Ground-state energy in 4 dimensions of matter with the Gaussian core exp(−6r²)

Identical classical particles lie in 4 dimensions at mean density 1, with the pair energy v(r) = exp(−6r²). Bound e₀, the infimum of the energy per particle e over all periodic configurations, with any cell and any number of particles in it.

Bounds are rounded outwards (lower ones down, upper ones up). Gaps come from the printed bounds, and shares of the slack are rounded so that they add up.

Write v = s + w with s ≥ 0 and ŵ ≥ 0. This Gaussian has v̂(0) = (π/6)² = 0.2742, less than v(0) = 1, so take s = v and w = 0. Poisson summation gives
e = b + ½ Σ n s(r) + ½ Σ m ŵ(k),
where n is the mean number of partners at distance r, m ≥ 0 is the Bragg intensity at |k| > 0 (1 for each reciprocal vector of a lattice), and transforms use exp(−2πik·x). Both sums are nonnegative, as in Onsager's argument, so e₀ ≥ b = [ŵ(0) − w(0)]/2 = 0.

Crystals, with the nonzero sum taken over all shells and its tail bounded:
crystal | first two r (n) | ½ Σ n s | first two k (m) | e, at most
D₄ | 1.189 (24), 1.682 (24) | 0.0024783 | 1.189 (24), 1.682 (24) | 0.002479
A₄ | 1.156 (20), 1.636 (30) | 0.003274 | 1.094 (10), 1.34 (20) | 0.003274
A₄* | 1.094 (10), 1.34 (20) | 0.0040283 | 1.156 (20), 1.636 (30) | 0.004029
ℤ⁴ | 1 (8), 1.414 (24) | 0.009989 | 1 (8), 1.414 (24) | 0.009989

The sums can't both be small. For any radial Schwartz function g, Σ n g(r) − Σ m ĝ(k) = ĝ(0) − g(0), so g ≤ s and ĝ ≥ −ŵ give Cohn and Kumar's bound e₀ ≥ b + [ĝ(0) − g(0)]/2. One shell, the same in r and k, satisfies this identity for every cubic in x = πr² times e⁻ˣ if x² − 6x + 6 = 0 and n = m = eˣ/(x − 1). The larger root is x = 4.732, so r = 1.2273 and n = 30.42. A cubic can thus gain at most (30.42/2)(0.0001189 + 0), which rounds up to 0.00181. With x = πr² and y = πk², the transform takes x, x², x³ times e⁻ˣ to 2 − y, 6 − 6y + y², 24 − 36y + 12y² − y³ times e⁻ʸ. So
g = (0.0127 + 0.00172x + 0.00196x² − 0.000484x³) e⁻ˣ has
ĝ = (0.016284 + 0.003944y − 0.003848y² + 0.000484y³) e⁻ʸ.
Interval arithmetic proves both inequalities for this pair, which gains 0.001792: e₀ ≥ 0.00179.

Optimized polynomials, verified in the same way. Gaps are relative to the upper bound. The shells (uncertified) are the first with a weight over 0.001 in the relaxed optimum, the cheapest n, m ≥ 0 that obey Poisson's formula to that degree. No configuration need have them.
degree | r (n) | k (m) | lower bound | gap | seconds
3 | 1.227 (30.4) | 1.227 (30.4) | 0.001807 | 27% | 0.08
7 | 1.206 (26.9), 1.937 (101) | 1.206 (26.9), 1.938 (101) | 0.002164 | 13% | 0.1
11 | 1.204 (26.5), 1.904 (83.1) | 1.204 (26.5), 1.904 (83.1) | 0.002200 | 11% | 0.2
19 | 1.204 (26.4), 1.891 (76.1) | 1.204 (26.4), 1.891 (76.1) | 0.002212 | 11% | 0.2
31 | 1.204 (26.4), 1.89 (75.7) | 1.204 (26.4), 1.89 (75.7) | 0.002212 | 11% | 0.4
So 0.002212 ≤ e₀ ≤ 0.002479.

On the D₄ crystal, the slack n (s − g)/2 or m (ŵ + ĝ)/2 of the last g is shared as 8.1% at r = 1.189, 43.2% at r = 1.682, 6.7% at r = 2.06, 3.0% at k = 1.189, 32.3% at k = 1.682, 6.0% at k = 2.06 and 0.7% farther out.

With the g of degree 31, Σ n (s − g) is at most twice the gap of 0.000267 in any configuration at least as good as the best crystal here. For r ≤ 0.95, s − g ≥ 0.0028, so a particle averages at most 0.20 partners there, where an ideal gas has 4.0. For r ≤ 1.1, s − g ≥ 0.00017, so a particle averages at most 3.2 partners there, where an ideal gas has 7.2.